14 particles with the Coulomb repulsion 1/r in a periodic 2D cell

14 identical classical particles lie in a periodic cell of area 14, which is a 1 : 3 rectangle. They and their images interact by v(r) = 1/r, in a uniform neutralizing background. Enclose e₀, the least value of the energy per particle e.

Bounds, including those on the frustration, are rounded outwards (lower ones down, upper ones up). Gaps come from the printed bounds.

The edges are 2.16, 6.481, and the wave exp(2πik·x) with indices (n₁ n₂) has k² = q/42, where q = 9n₁² + n₂². Take Ewald's split v = s + w with s = erfc(√π r)/r, and let a hat denote the Fourier transform. Then e = b + ½ Σ s(r) + ½ Σ m ŵ(k). The first sum is over a particle's partners and images, averaged over particles, and the second over k ≠ 0, with m = |Σ exp(2πik·x)|²/196. The constant is b = [−ŝ(0) − w(0)]/2 = −2. Both sums are nonnegative, and a particle's own images give 2.84×10⁻⁸, so e₀ ≥ −2.0000.

A Bravais lattice fits if its reciprocal basis has integer indices with determinant ±14. The best found are:
basis | q | first three r (partners) | ½ Σ s | ½ Σ m ŵ | e, at most
(2 3) (0 7) | 45, 49 | 1.035 (2), 1.08 (2), 1.113 (2) | 0.020182 | 0.020182 | −1.95963
(2 2) (0 7) | 40, 49 | 0.976 (2), 1.08 (2), 1.205 (2) | 0.02318003 | 0.02318003 | −1.95363
(2 −2) (1 6) | 40, 45 | 0.976 (2), 1.035 (2), 1.318 (2) | 0.02476 | 0.02476 | −1.95048
(2 1) (0 7) | 37, 49 | 0.939 (2), 1.08 (2), 1.309 (2) | 0.0270 | 0.0270 | −1.9460
None of 304 numerical descents beats the first.

Following Delsarte and Yudin, move a function g(x) = Σ g_k cos(2πk·x)/14 from the first sum to the second. Both stay nonnegative if g lies below s summed over images and g_k ≥ −ŵ(k), and the bound rises by [g₀ − g(0)]/2. Linear programs find g, and Taylor bounds on boxes prove the inequality. Gaps are relative to the 0.0404 between b and the upper bound. Unused waves have g_k = 0, so their ½ Σ m ŵ is dropped, which is listed for the best trial on the same scale. The relaxed (dual) optimum can give an unused wave an impossible m ≤ −0.002, and the first with k² < 5.5 is named.
q up to | waves | lower bound | gap | dropped | violated | seconds
13 | 16 | −1.9935 | 84% | 50% | m(0 4) = −0.39 | 0.2
25 | 28 | −1.9816 | 54% | 50% | m(1 5) = −0.33 | 0.2
45 | 52 | −1.9723 | 31% | 27% | m(2 5) = −0.16 | 0.3
90 | 100 | −1.96009 | 1.1% | under 0.1% | m(3 4) = −0.057 | 0.5 (second of two passes)
136 | 140 | −1.95987 | 0.59% | under 0.1% | m(3 8) = −0.0068 | 1.1
208 | 220 | −1.95984 | 0.52% | under 0.1% | m(3 12) = −0.0052 | 1.6
So −1.95984 ≤ e₀ ≤ −1.95963.

Some waves of the best certificate, with m averaged over those related by symmetry (uncertified; 0 means zero within the solvers' tolerance):
indices | number | q | k | ŵ | ŵ + g_k | m, relaxed | m, trial
(0 1) | 2 | 1 | 0.154 | 4.53 | 4.55 | 0 | 0
(0 2) | 2 | 4 | 0.309 | 1.42 | 1.43 | 0 | 0
(0 3) | 2 | 9 | 0.463 | 0.531 | 0.512 | 0 | 0
(1 3) | 4 | 18 | 0.655 | 0.154 | 0.126 | 0 | 0
(0 5) | 2 | 25 | 0.772 | 0.0689 | 0.0349 | 0 | 0
(1 4) | 4 | 25 | 0.772 | 0.0689 | 0.0410 | 0 | 0
(1 5) | 4 | 34 | 0.900 | 0.0268 | 0.00601 | 0 | 0
(0 6) | 2 | 36 | 0.926 | 0.0219 | 0 | 0.0026 | 0
(2 0) | 2 | 36 | 0.926 | 0.0219 | 0 | 0.0012 | 0
(2 1) | 4 | 37 | 0.939 | 0.0199 | 0.00030 | 0 | 0
(2 2) | 4 | 40 | 0.976 | 0.0148 | 0 | 0.0025 | 0
(1 6) | 4 | 45 | 1.035 | 0.00915 | 0 | 0.0063 | 0
(2 3) | 4 | 45 | 1.035 | 0.00915 | 0 | 0.47 | 0.50
(0 7) | 2 | 49 | 1.080 | 0.00628 | 0 | 0.98 | 1
(2 4) | 4 | 52 | 1.113 | 0.00475 | 0 | 0.53 | 0.50
(1 7) | 4 | 58 | 1.175 | 0.00274 | 0.0019 | 0 | 0
(2 5) | 4 | 61 | 1.205 | 0.00209 | 0.0018 | 0 | 0
(0 8) | 2 | 64 | 1.234 | 0.00160 | 0.00031 | 0 | 0
(2 6) | 4 | 72 | 1.309 | 0.000787 | 0.00477 | 0 | 0
(1 8) | 4 | 73 | 1.318 | 0.000721 | 0.00490 | 0 | 0
Over all waves, and from unrounded values, the trial's ½ Σ (ŵ + g_k) m is under 1% of the gap, and its pairs' s − g is the rest.

The infinite triangular crystal has e = −1.960516. This cell provably frustrates it, by between 0.00067 and 0.00089 per particle.